Is the ground state in a magnetic field rotationally symmetric?

(a) A particle in the plane has H = −∇² − BL + B²r²/4 + v, with L its angular momentum, B = 1 and v = r/4 + 2/r. Let E(m) be its lowest energy with L = m. Without a field the ground state has m = 0. Prove or refute that it still has.
(b) As in (a), with B = 4.
(c) As in (a), with B = 10.

Bounds are rounded outwards (lower ones down, upper ones up). Differences and percentages come from the rounded numbers as printed.

(a) For ψ = rᵐe^(imθ)f(r) with m ≥ 0, f is a radial function in 2m + 2 dimensions with V = v + B²r²/4 − mB, and E(−m) = E(m) + 2mB.

For m = 4, V = r²/4 + r/4 − 4 + 2/r. The state f = e^(−a²r²/2) has ⟨rⁿ⁺²⟩/⟨rⁿ⟩ = (n + 10)/(2a²) and ⟨r⟩ = 315√π/(256a), and kinetic energy 5a². So ⟨H⟩ = 5a² + 5/(4a²) + 315√π/(1024a) − 4 + 35√π·a/64, which has a minimum near a = 0.710, and a = 3/4 gives E(4) ≤ 45/16 + 20/9 + 105√π/256 − 4 + 105√π/256 < 2.49.

For m = 0, V = r²/4 + r/4 + 2/r. For real W(r), integrating ‖ψ′ + Wψ‖² by parts gives H = A†A + U, with A = d/dr + W and U = V + div W − W², where div W = W′ + W/r (it is enough to treat ψ that vanish near r = 0). As A†A ≥ 0, E(0) ≥ inf U, and a number lies under U if the difference can be written with no negative term. With W = ar, U = (1/4 − a²)r² + r/4 + 2a + 2/r, and inf U is largest near a = 0.346. For W = r/3,
  div W = 2/3 and W² = r²/9
  U = 5r²/36 + r/4 + 2/3 + 2/r
  r(U − 8/3) = 5r³/36 + r²/4 − 2r + 2 = (r − 5/3)²(5r/36 + 1223/1728) + (1/192)(r − 23/9)² ≥ 0
so E(0) ≥ 8/3 > 2.66.

So the claim is false. Uncertified, the levels for m = 0 to 5 are 3.180, 2.670, 2.518, 2.467, 2.456 and 2.464. The proved E(0) − E(4) ≥ 2.66 − 2.49 = 0.17 is 23% of the numerical difference.

(b) For m = 5, V = 4r² + r/4 − 20 + 2/r. The state f = e^(−a²r²/2) has ⟨rⁿ⁺²⟩/⟨rⁿ⟩ = (n + 12)/(2a²) and ⟨r⟩ = 693√π/(512a), and kinetic energy 6a². So ⟨H⟩ = 6a² + 24/a² + 693√π/(2048a) − 20 + 63√π·a/128, which has a minimum near a = 1.40, and a = 4/3 gives E(5) ≤ 32/3 + 27/2 + 2079√π/8192 − 20 + 21√π/32 < 5.78.

For m = 0, V = 4r² + r/4 + 2/r. With W = ar, U = (4 − a²)r² + r/4 + 2a + 2/r, and inf U is largest near a = 1.51. For W = r,
  div W = 2 and W² = r²
  U = 3r² + r/4 + 2 + 2/r
  r(U − 19/3) = 3r³ + r²/4 − 13r/3 + 2 = (r − 2/3)²(3r + 17/4) + 1/9 ≥ 0
so E(0) ≥ 19/3 > 6.33.

So the claim is false. Uncertified, the levels for m = 0 to 5 are 8.204, 6.639, 6.142, 5.895, 5.749 and 5.654. The proved E(0) − E(5) ≥ 6.33 − 5.78 = 0.55 is 22% of the numerical difference.

(c) For m = 5, V = 25r² + r/4 − 50 + 2/r. The state f = e^(−a²r²/2) has ⟨rⁿ⁺²⟩/⟨rⁿ⟩ = (n + 12)/(2a²) and ⟨r⟩ = 693√π/(512a), and kinetic energy 6a². So ⟨H⟩ = 6a² + 150/a² + 693√π/(2048a) − 50 + 63√π·a/128, which has a minimum near a = 2.22, and a = 7/3 gives E(5) ≤ 98/3 + 1350/49 + 297√π/2048 − 50 + 147√π/128 < 12.52.

For m = 0, V = 25r² + r/4 + 2/r. With W = ar, U = (25 − a²)r² + r/4 + 2a + 2/r, and inf U is largest near a = 4.11. For W = 4r,
  div W = 8 and W² = 16r²
  U = 9r² + r/4 + 8 + 2/r
  r(U − 57/4) = 9r³ + r²/4 − 25r/4 + 2 = (r − 1/2)²(9r + 7) + (9/4)(r − 1/3)² ≥ 0
so E(0) ≥ 57/4 = 14.25.

So the claim is false. Uncertified, the levels for m = 0 to 5 are 16.917, 13.995, 13.119, 12.675, 12.401 and 12.212. The proved E(0) − E(5) ≥ 14.25 − 12.52 = 1.73 is 37% of the numerical difference.